Mean-field theory and entanglement in a compass model in a field on a graph of five sites and five bonds

Each site has a spin ½ with Pauli matrices X, Y, Z, and a string is a product of these. Is the lowest energy of a product of single-site states also a lower bound on the lowest eigenvalue E₀?
  (a) H = −4X₁X₂ − 4Z₁Z₃ − 4Y₂Y₄ − 4X₃X₄ − 4Z₄Z₅ − X₁ − X₂ − X₃ − X₄ − X₅
  (b) H = −2X₁X₂ − 2Z₁Z₃ − 2Y₂Y₄ − 2X₃X₄ − Z₄Z₅ − X₁ − X₂ − X₃ − X₄ − X₅

Bounds are rounded outwards (lower ones down, upper ones up). Percentages come from the rounded numbers as printed.

(a) Such a product, with Bloch vectors (xᵢ, yᵢ, zᵢ), has the energy E = −4x₁x₂ − 4z₁z₃ − 4y₂y₄ − 4x₃x₄ − 4z₄z₅ − x₁ − x₂ − x₃ − x₄ − x₅. Each vector has length at most 1, so with one Lagrange multiplier for each site,
  L = 5(x₁² + z₁²) + 5(x₂² + y₂²) + 5(x₃² + z₃²) + 7(x₄² + y₄² + z₄²) + 3(x₅² + z₅²) ≤ 25,
and completing the squares gives
  2E + L + 193/57 = (1/3)(3x₅ − 1)² + (1/3)(−4z₄ + 3z₅)² + (5/3)z₄² + (1/5)(5y₂ − 4y₄)² + (19/5)y₄² + (1/5)(5z₁ − 4z₃)² + (9/5)z₃² + (1/5)(5x₁ − 4x₂ − 1)² + (9/5)(x₂ − 1)² + (1/5)(5x₃ − 4x₄ − 1)² + (1/95)(19x₄ − 9)².
So every product of single-site states, and every mixture of them, has E ≥ −(25 + 193/57)/2 = −809/57 ≥ −14.1930.

Now allow entanglement, and take these blocks side by side (unnormalized, with Z = 1 on ↑):
  3|↑↑⟩ + 2|↑↓⟩ + 2|↓↑⟩ + 3|↓↓⟩ on sites 1 and 3, with ⟨X₁⟩ = ⟨X₃⟩ = 12/13, ⟨Z₁Z₃⟩ = 5/13
  5|↑↑↑⟩ + 2|↑↑↓⟩ + 4|↑↓↑⟩ + 6|↑↓↓⟩ + 6|↓↑↑⟩ + 4|↓↑↓⟩ + 2|↓↓↑⟩ + 5|↓↓↓⟩ on sites 2, 4 and 5, with ⟨X₂⟩ = 76/81, ⟨X₄⟩ = 64/81, ⟨X₅⟩ = 68/81, ⟨Y₂Y₄⟩ = 28/81, ⟨Z₄Z₅⟩ = 41/81
A term's mean is the product of its parts' means in the blocks. This gives ⟨H⟩ = −4·(12/13)·(76/81) − 4·(5/13) − 4·(28/81) − 4·(12/13)·(64/81) − 4·(41/81) − 12/13 − 76/81 − 12/13 − 64/81 − 68/81 ≤ −15.7416. That is 11% deeper than the bound on products. So mean-field theory gives no lower bound, and every ground state is entangled.

On any set of mutually anticommuting strings P, Σ⟨P⟩² ≤ 1, because the operator Σ⟨P⟩P has the mean Σ⟨P⟩² and squares to that same number. These inequalities can be added with weights. The weighted sets
  4 × {X₁X₂, Z₁Z₃}
  1 × {Z₁Z₃, X₁}
  1 × {Z₁Z₃, X₃}
  1 × {Y₂Y₄, X₂}
  5 × {Y₂Y₄, X₃X₄, Z₄Z₅}
  1 × {Y₂Y₄, Z₄Z₅, X₄}
  1 × {Z₄Z₅, X₅}
add up to 4⟨X₁X₂⟩² + 6⟨Z₁Z₃⟩² + 7⟨Y₂Y₄⟩² + 5⟨X₃X₄⟩² + 7⟨Z₄Z₅⟩² + ⟨X₁⟩² + ⟨X₂⟩² + ⟨X₃⟩² + ⟨X₄⟩² + ⟨X₅⟩² ≤ 14. By Cauchy–Schwarz, with each squared coupling divided by its coefficient in that sum,
  ⟨H⟩² ≤ 14·(16/4 + 16/6 + 16/7 + 16/5 + 16/7 + 1 + 1 + 1 + 1 + 1) = 4082/15,
so all states have ⟨H⟩ ≥ −16.4965.

Hence −16.4965 ≤ E₀ ≤ −15.7416, a gap of 4.8% of the trial energy's depth below the spectrum's mean (at 0). Numerically (uncertified) E₀ ≈ −15.8952, so the lower bound has 80% of the slack.

(b) Here E = −2x₁x₂ − 2z₁z₃ − 2y₂y₄ − 2x₃x₄ − z₄z₅ − x₁ − x₂ − x₃ − x₄ − x₅. With
  L = 3(x₁² + z₁²) + 3(x₂² + y₂²) + 3(x₃² + z₃²) + 3(x₄² + y₄² + z₄²) + (x₅² + z₅²) ≤ 13,
we have
  2E + L + 5 = (x₅ − 1)² + (−z₄ + z₅)² + 2z₄² + (1/3)(3y₂ − 2y₄)² + (5/3)y₄² + (1/3)(3z₁ − 2z₃)² + (5/3)z₃² + (1/3)(3x₁ − 2x₂ − 1)² + (5/3)(x₂ − 1)² + (1/3)(3x₃ − 2x₄ − 1)² + (5/3)(x₄ − 1)².
So every product of single-site states has E ≥ −(13 + 5)/2 = −9.

Now allow entanglement, and take these blocks side by side:
  3|↑↑⟩ + 2|↑↓⟩ + 2|↓↑⟩ + 3|↓↓⟩ on sites 1 and 3, with ⟨X₁⟩ = ⟨X₃⟩ = 12/13, ⟨Z₁Z₃⟩ = 5/13
  3|↑↑↑⟩ + 2|↑↑↓⟩ + 3|↑↓↑⟩ + 4|↑↓↓⟩ + 4|↓↑↑⟩ + 3|↓↑↓⟩ + 2|↓↓↑⟩ + 3|↓↓↓⟩ on sites 2, 4 and 5, with ⟨X₂⟩ = ⟨X₅⟩ = 18/19, ⟨X₄⟩ = 17/19, ⟨Y₂Y₄⟩ = ⟨Z₄Z₅⟩ = 6/19
This gives ⟨H⟩ = −2·(12/13)·(18/19) − 2·(5/13) − 2·(6/19) − 2·(12/13)·(17/19) − 6/19 − 12/13 − 18/19 − 12/13 − 17/19 − 18/19 = −2409/247 ≤ −9.7530. That is 8.4% deeper than the bound on products, so the ground state is entangled.

The weighted sets
  2 × {X₁X₂, Z₁Z₃}
  1 × {Z₁Z₃, X₁}
  1 × {Z₁Z₃, X₃}
  1 × {Y₂Y₄, X₂}
  2 × {Y₂Y₄, X₃X₄, Z₄Z₅}
  1 × {Y₂Y₄, Z₄Z₅, X₄}
  1 × {Z₄Z₅, X₅}
add up to 2⟨X₁X₂⟩² + 4⟨Z₁Z₃⟩² + 4⟨Y₂Y₄⟩² + 2⟨X₃X₄⟩² + 4⟨Z₄Z₅⟩² + ⟨X₁⟩² + ⟨X₂⟩² + ⟨X₃⟩² + ⟨X₄⟩² + ⟨X₅⟩² ≤ 9. By Cauchy–Schwarz,
  ⟨H⟩² ≤ 9·(4/2 + 4/4 + 4/4 + 4/2 + 1/4 + 1 + 1 + 1 + 1 + 1) = 405/4,
so all states have ⟨H⟩ ≥ −9√5/2 ≥ −10.0624.

Hence −10.0624 ≤ E₀ ≤ −9.7530, a gap of 3.2% of the trial energy's depth below the spectrum's mean (at 0). Numerically E₀ ≈ −9.7998, so the lower bound has 85% of the slack.